A one-dimensional mixture of two Bose gases and two Fermi gases with contact repulsion

Spinless particles fill an infinite line, with ħ = 1, total density 1 and pair potentials λc δ(x − x′). We bound the ground-state energy per particle, E, at λ = 0.05, 0.1, 0.5 and 2.

Species | Density | Mass | c with A | c with B | c with C | c with D
A (boson) | 0.1 | 1 | 4 | 3 | 2 | 0
B (boson) | 0.2 | 0.5 | 3 | 5 | 1 | 3
C (fermion) | 0.4 | 2 | 2 | 1 | – | 2
D (fermion) | 0.3 | 5 | 0 | 3 | 2 | –

Bounds on E and e(γ) are rounded outwards (lower ones down, upper ones up). Gaps come from the printed numbers.

A Lieb–Liniger gas of density n, inverse mass μ and coupling g has the energy density μn³e(γ)/2, with γ = g/(μn). Here e rises from γ at weak coupling to π²/3, and is enclosed from its integral equation, at the unrounded γ. The lowest state of any symmetry is bosonic, so this is a lower bound for any set of species that share μ and g. Split H into such pieces, where the μ's of those that hold a species add to at most its 1/mass, and the g's of those that hold a pair to at most its λc. The pieces' energies add to a lower bound. Like fermions never meet, so their coupling counts as ∞.

λ | Piece | n | μ | g | γ | e(γ) ≥ | Energy
0.05 | BCD | 0.9 | 0.024 | 0.05 | 2.31 | 1.154 | 0.01010
0.05 | AB | 0.3 | 0.982 | 0.1 | 0.339 | 0.2629 | 0.00349
0.05 | AC | 0.5 | 0.0178 | 0.1 | 11.2 | 2.391 | 0.00266
0.05 | BD | 0.5 | 0.053 | 0.1 | 3.77 | 1.536 | 0.00509
0.05 | CD | 0.7 | 0.015 | 0.05 | 4.76 | 1.728 | 0.00445
0.05 | C | 0.4 | 0.4432 | ∞ | ∞ | 3.289 | 0.04665
0.05 | D | 0.3 | 0.108 | ∞ | ∞ | 3.289 | 0.00480
So E ≥ 0.0772. Unused coupling: AB 0.05.
0.1 | BCD | 0.9 | 0.048 | 0.1 | 2.31 | 1.1546 | 0.02020
0.1 | AB | 0.3 | 0.964 | 0.2 | 0.692 | 0.47803 | 0.00622
0.1 | AC | 0.5 | 0.0355 | 0.2 | 11.3 | 2.3930 | 0.00531
0.1 | BD | 0.5 | 0.11 | 0.2 | 3.64 | 1.5063 | 0.01036
0.1 | CD | 0.7 | 0.031 | 0.1 | 4.61 | 1.7013 | 0.00904
0.1 | C | 0.4 | 0.3855 | ∞ | ∞ | 3.2898 | 0.04058
0.1 | D | 0.3 | 0.011 | ∞ | ∞ | 3.2898 | 0.00049
So E ≥ 0.0922. Unused coupling: AB 0.1.
0.5 | BCD | 0.9 | 0.13 | 0.5 | 4.27 | 1.638 | 0.0776
0.5 | AB | 0.3 | 0.83 | 1 | 4.02 | 1.587 | 0.0178
0.5 | AC | 0.5 | 0.166 | 1 | 12.0 | 2.437 | 0.0253
0.5 | CD | 0.7 | 0.068 | 0.5 | 10.5 | 2.345 | 0.0273
0.5 | B | 0.2 | 1.04 | 1 | 4.81 | 1.736 | 0.0072
0.5 | C | 0.4 | 0.136 | ∞ | ∞ | 3.289 | 0.0143
0.5 | D | 0.3 | 0.002 | ∞ | ∞ | 3.289 | 0.0001
So E ≥ 0.169. Unused coupling: AB 0.5, BD 1.
2 | ABC | 0.7 | 0.18 | 0.7 | 5.56 | 1.855 | 0.0573
2 | BCD | 0.9 | 0.17 | 1.3 | 8.50 | 2.191 | 0.1358
2 | AB | 0.3 | 0.7 | 4.2 | 20.0 | 2.724 | 0.0257
2 | AC | 0.5 | 0.12 | 3.1 | 51.7 | 3.049 | 0.0229
2 | CD | 0.7 | 0.03 | 2.7 | 129 | 3.189 | 0.0164
2 | B | 0.2 | 0.95 | 3.8 | 20.0 | 2.724 | 0.0104
So E ≥ 0.268. Unused coupling: AB 1.1, AC 0.2, BD 4.7.

From above, a group of species shares one Lieb–Liniger wavefunction, with μ averaged over its particles and g over its pairs. Groups that overlap are independent, and add the mean field λc n n′ for each two of their species. Separate domains divide the line; n is then the density inside one, and its energy is weighted by its share.

λ | Group | Domain (share) | n | μ | g | γ | e(γ) ≤ | Energy
0.05 | AB | 1 (1) | 0.3 | 5/3 | 0.2 | 0.400 | 0.3030 | 0.00682
0.05 | C | 1 (1) | 0.4 | 0.5 | ∞ | ∞ | 3.290 | 0.05264
0.05 | D | 1 (1) | 0.3 | 0.2 | ∞ | ∞ | 3.290 | 0.00888
Mean field adds 0.02900, so E ≤ 0.0974.
0.1 | AB | 1 (1) | 0.3 | 5/3 | 0.4 | 0.800 | 0.5372 | 0.01209
0.1 | C | 1 (1) | 0.4 | 0.5 | ∞ | ∞ | 3.290 | 0.05264
0.1 | D | 1 (1) | 0.3 | 0.2 | ∞ | ∞ | 3.290 | 0.00888
Mean field adds 0.05800, so E ≤ 0.1317.
0.5 | A | 1 (0.34) | 5/17 | 1 | 2 | 6.80 | 2.020 | 0.0087
0.5 | D | 1 (0.34) | 15/17 | 0.2 | ∞ | ∞ | 3.290 | 0.0768
0.5 | B | 2 (0.66) | 10/33 | 2 | 2.5 | 4.13 | 1.610 | 0.0296
0.5 | C | 2 (0.66) | 20/33 | 0.5 | ∞ | ∞ | 3.290 | 0.1208
Mean field adds 0.0606, so E ≤ 0.297.
2 | A | 1 (0.3) | 1/3 | 1 | 8 | 24.0 | 2.807 | 0.0156
2 | D | 1 (0.3) | 1 | 0.2 | ∞ | ∞ | 3.290 | 0.0987
2 | B | 2 (0.7) | 2/7 | 2 | 10 | 17.5 | 2.657 | 0.0434
2 | C | 2 (0.7) | 4/7 | 0.5 | ∞ | ∞ | 3.290 | 0.1074
Mean field adds 0.2286, so E ≤ 0.494.

Method | λ = 0.05 | λ = 0.1 | λ = 0.5 | λ = 2
E ≥, pieces of one species (0.03 s per λ) | 0.0655 | 0.0683 | 0.078 | 0.085
E ≥, pieces of up to two species (0.09 s) | 0.0743 | 0.0865 | 0.149 | 0.218
E ≥, pieces of up to three species (0.1 s) | 0.0772 | 0.0922 | 0.169 | 0.268
E ≥, pieces of up to four species (0.1 s) | 0.0772 | 0.0922 | 0.169 | 0.268
E ≤, all independent | 0.0976 | 0.1324 | 0.399 | 1.366
E ≤, one group | 1.2502 | 1.2502 | 1.251 | 1.251
E ≤, all apart | 0.3326 | 0.3895 | 0.602 | 0.823
E ≤, best grouping | 0.0974 | 0.1317 | 0.297 | 0.494
best gap/upper bound | 21% | 30% | 43% | 46%